Delsarte–Yudin bounds for 47 axes on ℝP³ with the flat-topped repulsion exp(−(r/0.7)⁴)

N = 47 undirected axes in ℝ⁴ act as classical particles. Two at an angle θ have the distance r = sin θ. (As unit quaternions they are orientations of a rigid body, and θ is half the rotation angle.) The energy E sums exp(−(r/0.7)⁴) over all 1081 pairs, and E₀ is its minimum. Particles may coincide.

Bounds are rounded outwards (lower ones down, upper ones up). Gaps and the slack on the trial come from the printed bounds, and shares of the slack are rounded so that they add up.

Write exp(−(r/0.7)⁴) as f(t), with t = cos²θ. The zonal polynomials of ℝP³ are P₁ = (4t − 1)/3, P₂ = (16t² − 12t + 1)/5, P₃ = (64t³ − 80t² + 24t − 1)/7, P₄ = (256t⁴ − 448t³ + 240t² − 40t + 1)/9, P₅ = (1024t⁵ − 2304t⁴ + 1792t³ − 560t² + 60t − 1)/11, … By the addition theorem, each structure factor S_k = 1 + (2/47) Σ_pairs P_k(t) is a sum of squares. For h = Σ c_k P_k,
E = 1104.5 c₀ − 23.5 h(1) + Σ_pairs (f − h) + 23.5 Σ_(k≥1) c_k S_k,
so E₀ ≥ 1104.5 c₀ − 23.5 h(1) if h ≤ f and c₁, c₂, … ≥ 0. Numerically f = 0.180 + 0.716 P₁ + 0.340 P₂ − 0.124 P₃ − 0.117 P₄ − 0.00913 P₅ + 0.0127 P₆ + … The negative P₃ term rules out h = f.

Linear programs find h, and interval arithmetic proves h ≤ f. The dual optimum (uncertified) gives a particle w partners at each contact point t, and its first negative S_k shows the least degree worth trying next.
degree | t (w) with w ≥ 0.01 | f(t) | lower bound | next S_k ≤ −0.002 (k ≤ 20) | seconds
1 | 0.234 (46) | 0.087 | 93.6 | S₂ = −7.6 | 0.05
2 | 0 (1.6), 0.174 (40.8), 1 (3.6) | 0.016, 0.058, 1 | 142.05 | – | 0.02

The best of 300 descents puts the particles on 11 sites, to within r = 0.02: 3 sites holding 5 and 8 sites holding 4. Pairs of sites lie at t = 0.011 (×6), 0.094 (×6), 0.155 (×6), 0.158 (×3), 0.162 (×6), 0.177 (×12), 0.211 (×1), 0.258 (×6), 0.297 (×3), 0.311 (×6). Its S_k start 0.0085, 0.036, 9.1, 2.3, 3.7, 6.0. Its verified energy gives 142.05 ≤ E₀ ≤ 143.91. Random positions average 194.44, so the correlation energy (the amount that the upper bound saves) is 50.53. Relative to the correlation energy, the gap is 100% at degree 1 and 3.7% at 2.

A short certificate is exactly
h = 0.1498 + 0.571 P₁ + 0.279 P₂,
with h ≤ f proved on 10 subintervals. It has h(1) = 0.9998 against f(1) = 1, so E₀ ≥ 141.95. Its slack on the trial is 1.96. From unrounded values, the S_k supply 18.1% of that, including S₁ (5.9%) and S₂ (12.2%). The table shares out the rest, assigning the trial's pairs to the nearest local minimum of f − h.
t | P₁, P₂ | f | h | pairs | share of slack
0 | −0.333, 0.2 | 0.0155 | 0.0153 | 96 | 3.0%
0.176 | −0.099, −0.123 | 0.0591 | 0.0591 | 907 | 78.1%
1 | 1, 1 | 1.0000 | 0.9998 | 78 | 0.8%

The same h gives E₀ ≥ 0.0749N² − 0.4999N for every N.
N | lower | trial's sites × occupancy | upper
45 | 129.17 | 2×5 + 8×4 + 1×3 | 131.09
46 | 135.49 | 3×5 + 7×4 + 1×3 | 137.51
47 | 141.95 | 3×5 + 8×4 | 143.91
48 | 148.57 | 4×5 + 7×4 | 150.39
49 | 155.33 | 1×5 + 11×4 | 157.43

Must particles come close? If all pairs have r ≥ r₀, h ≤ f is only needed there, and degree 20 gives E ≥ 142.45 for r₀ = 0.05, E ≥ 143.66 for r₀ = 0.1 and E ≥ 148.75 for r₀ = 0.2. The last exceeds the upper bound, so every ground state has a pair with r < 0.2.